Enclosing the natural occupation numbers of CH₂CHCHS

C₃H₄S is the planar all-trans zigzag CH₂–CH–CH–S, numbered 1 to 4 in that order. Its chain bonds lie in the yz plane at ±30° to +y, with the even atoms towards +z, and all its angles are 120°. It has C1–C2 = 1.35, C2–C3 = 1.45, C3–S4 = 1.64 and C–H = 1.09 Å. Ĥ is the Coulomb Hamiltonian of 4 π electrons (34 more are frozen) in 4 orbitals: π₁² π₂² of Hartree–Fock (RHF) in cc-pVDZ, and the 2 virtual π combinations closest to the STO-3G space. Its rounded integrals define a finite-basis problem, not the continuum one. Energies are in mEh, with totals counted from E(RHF) = −513.427 Eh. The Fock levels are π₁ −466 (33% on C2), π₂ −348 (45% on S4), π₃ 116 (38% on C3) and π₄ 322 (46% on C2). Percentages are uncertified weights of orbitals on atoms and, below, of vectors in excitations i → a of the RHF determinant (only the largest are listed).

ψ is the lowest of 20 ¹A′ states (in Cs), and n₁ ≥ … ≥ n₄ are the eigenvalues of its spin-summed one-electron density matrix. Given sharp floors L under its energy and β under the next level, bound them from the energies E and occupations of trial states φ: the normalized Møller–Plesset wavefunctions through a given order. Bounds are rounded outwards. Widths are taken from the printed bounds; other table entries, intermediate steps and diagnostics use unrounded values.

As an exception, sums of occupations come from their rounded bounds. The margin (±) from Weyl's inequality is rounded up.

The second ¹A′ level (31% π₁ → π₃), rounded down, is β = 246. A verified Cholesky factorization of Ĥ − β plus a rank-one term proves that only ψ lies below it (this step needs the whole matrix, and is not timed below). A converged Temple bound gives L ≈ −47.8221. By Eckart, the angle between φ and ψ has sin²θ ≤ (E − L)/(β − L). Half of any orbital's occupation is a probability, sin²α, and no measurement separates two states by more than their angle, so α moves by at most θ. By min–max this holds for each n_k.

Order 2 lies 2.8899 above L, so θ ≤ arcsin √(2.8899/293.822) ≈ 0.09934. Its n₃ = 0.0603 has α = 0.1745, so ψ's lies between 2 sin²(0.1745 − θ) and 2 sin²(0.1745 + θ), in [0.011, 0.147]. Its n₂ = 1.9469 has α = 1.4071, so ψ's lies between 2 sin²(1.4071 − θ) and 2 sin²(1.4071 + θ), in [1.864, 1.992]. Weyl's inequality with the trace distance gives only n₃ = 0.0603 ± 0.199, which does not even prove it positive. The last column divides by the uncertified true n₃ = 0.101.
φ | dimension | ms to find φ | E − L | θ ≤ | true θ (uncertified) | n₂ of φ | of ψ | n₃ of φ | of ψ | width/n₃
RHF | 1 | <0.1 | 47.8 | 0.416 | 0.28 | 2 | [1.674, 2] | 0 | [0, 0.326] | 3.2
order 1 | 15 | 0.1 | 11.0 | 0.195 | 0.15 | 1.9749 | [1.817, 2] | 0.0287 | [0, 0.192] | 1.9
order 2 | 20 | 0.2 | 2.89 | 0.0994 | 0.077 | 1.9469 | [1.864, 1.992] | 0.0603 | [0.011, 0.147] | 1.3
order 3 | 20 | 0.3 | 0.773 | 0.0514 | 0.040 | 1.9287 | [1.885, 1.962] | 0.0799 | [0.044, 0.125] | 0.80
order 4 | 20 | 0.4 | 0.203 | 0.0263 | 0.020 | 1.9183 | [1.896, 1.938] | 0.0906 | [0.069, 0.114] | 0.45
order 6 | 20 | 0.5 | 0.0137 | 0.00684 | 0.0052 | 1.9098 | [1.904, 1.916] | 0.0987 | [0.092, 0.105] | 0.13
order 8 | 20 | 0.7 | 0.00112 | 0.00196 | 0.0017 | 1.9078 | [1.9062, 1.9095] | 0.1005 | [0.0987, 0.1022] | 0.035

With order 8's θ ≤ 0.00196:
occupation | φ's natural orbital | in φ | α | in ψ
n₁ | 100% π₁ | 1.9426 | 1.4006 | [1.9413, 1.9440]
n₂ | 100% π₂ | 1.9078 | 1.3545 | [1.9062, 1.9095]
n₃ | 96% π₃ | 0.1005 | 0.2260 | [0.0987, 0.1022]
n₄ | 96% π₄ | 0.0490 | 0.1572 | [0.0478, 0.0503]

The weak occupations, from n₃ on, add up to [0.1465, 0.1525], while 4 less the others gives [0.1465, 0.1525]. Between 0.02 and 1.98, a common rule for choosing active orbitals, lie n₁ to n₄, and provably no others. Lowering L by 0.1 would widen n₃ to [0.084, 0.118], by 1 to [0.055, 0.158] and by 10 to [0.003, 0.316].

Varying C1–C2, with new orbitals, order 8 gives:
C1–C2 | E − L | β − L | θ ≤ | n₂ of φ | of ψ | n₃ of φ | of ψ
1.20 Å | 0.000422 | 327 | 0.00114 | 1.9194 (π₂) | [1.9185, 1.9204] | 0.0856 (π₃) | [0.0847, 0.0866]
1.35 Å | 0.00112 | 294 | 0.00196 | 1.9078 (π₂) | [1.9062, 1.9095] | 0.1005 (π₃) | [0.0987, 0.1022]
1.50 Å | 0.00259 | 249 | 0.00323 | 1.8781 (π₂) | [1.8749, 1.8812] | 0.1299 (π₃) | [0.1267, 0.1332]
1.60 Å | 0.00412 | 225 | 0.00428 | 1.8501 (π₂) | [1.8456, 1.8547] | 0.1568 (π₃) | [0.1522, 0.1615]

So n₃ rises at each step from 1.20 Å to 1.60 Å.